Certified correlations of a spin-(½, ½, 1) Heisenberg strip with three sites and three squares per cell

Each cell n ∈ ℤ has spins aₙ, bₙ and cₙ of lengths ½, ½ and 1 (ħ = 1), and

H = Σₙ [aₙ·bₙ + aₙ·aₙ₊₁ + bₙ·bₙ₊₁ + bₙ·cₙ + cₙ·aₙ₊₁].

Bound the mean of O = aₙ·aₙ₊₁, averaged over n, in every ground state, and then other correlations.

Bounds are rounded outwards (lower ones down, upper ones up). Widths come from the printed bounds.

The spectrum of O runs from −0.75 to 0.25. A matrix-product state of bond dimension χ = 48 has energy at most U = −2.413 per cell. A ground state of H is a trial state for H + tΣₙO, so if that operator's energy is at least L(t), then t⟨O⟩ ≥ L(t) − U.

For t = 2, that operator is the sum of the translates of

K = 0.3 a₁·b₁ + 0.7 a₂·b₂ + 3 a₁·a₂ + b₁·b₂ + b₁·c₁ + c₁·a₂.

The sectors of K begin at −3.115 for total spin 0, −3.8054 for 1, −1.790 for 2 and 2.25 for 3. So ⟨O⟩ ≥ (−3.806 + 2.413)/2 ≥ −0.697.

For t = −2, take

K = 0.75 a₁·b₁ + 0.25 a₂·b₂ − a₁·a₂ + b₁·b₂ + b₁·c₁ + c₁·a₂.

The sectors of K begin at −2.295 for total spin 0, −2.3541 for 1, −1.220 for 2 and 1.25 for 3. So ⟨O⟩ ≤ (−2.355 + 2.413)/(−2) ≤ −0.029.

Averaged over translations, any state's density matrix on the consecutive sites a₁, b₁, c₁, a₂, b₂, c₂, a₃, b₃, c₃ (written a₁…c₃) has equal marginals on its first and last six spins. Minimizing the energy over all such matrices, at round values of t picked with hindsight from the optimization below, gives:

t | L(t) | ⟨O⟩
−2 | −2.221 | ≤ −0.096
−1 | −2.266 | ≤ −0.147
−0.5 | −2.345 | ≤ −0.136
0.5 | −2.606 | ≥ −0.386
1 | −2.773 | ≥ −0.360
2 | −3.154 | ≥ −0.371

With t optimized for each side, and shown rounded, the interval closes as follows. Each row rests on separate certificates, which are not printed. Widths are fractions of the operator's spectral range.

best cluster tried of each length, by L(0) | L(0) | best t (lower, upper) | ⟨O⟩ | width | time
a₁…b₂ | −2.675 | 2.84, −1.437 | −0.691 to −0.044 | 65% | 0.06 s
a₁…c₂ | −2.675 | 2.84, −1.437 | −0.691 to −0.044 | 65% | 0.1 s
c₁…c₃ | −2.536 | 1.234, −1.068 | −0.621 to −0.117 | 50% | 0.2 s
b₁…c₃ | −2.497 | 0.88, −0.91 | −0.584 to −0.139 | 45% | 0.4 s
a₁…c₃ | −2.461 | 1.09, −0.796 | −0.360 to −0.151 | 21% | 1 s

Without any U, a₁…c₃ allows −0.501 to 0.25; with U = −1.74999 (χ = 1), −0.499 to 0.175; with U = −2.229 (χ = 2), −0.446 to −0.005; with U = −2.357 (χ = 4), −0.399 to −0.093; with U = −2.401 (χ = 8), −0.370 to −0.136.

The same method bounds other means. The last two columns, from the density matrix that gives L(0) and from the trial state, are uncertified.

operator | spectral range | proved on a₁…c₃ | width | at L(0) | trial state
aₙ·bₙ | 1 | −0.380 to −0.168 | 21% | −0.275 | −0.267
aₙ·aₙ₊₁ | 1 | −0.360 to −0.151 | 21% | −0.264 | −0.241
bₙ·cₙ | 1.5 | −0.930 to −0.653 | 18% | −0.812 | −0.832
aₙ·cₙ | 1.5 | 0.328 to 0.488 | 11% | 0.432 | 0.407
bₙ·aₙ₊₁ | 1 | 0.211 to 0.25 | 3.9% | 0.243 | 0.239
cₙ·cₙ₊₁ | 3 | −1.232 to −0.739 | 16% | −1.029 | −0.902
aₙ·bₙ₊₁ | 1 | 0.080 to 0.233 | 15% | 0.184 | 0.135
bₙ·cₙ₊₁ | 1.5 | 0.278 to 0.481 | 14% | 0.414 | 0.347
aₙ·cₙ₊₁ | 1.5 | −0.556 to −0.164 | 26% | −0.380 | −0.263

These averages over n have consequences. The spins bₙ and cₙ are entangled for at least some n, as −0.653 < −0.5, the limit for separable states.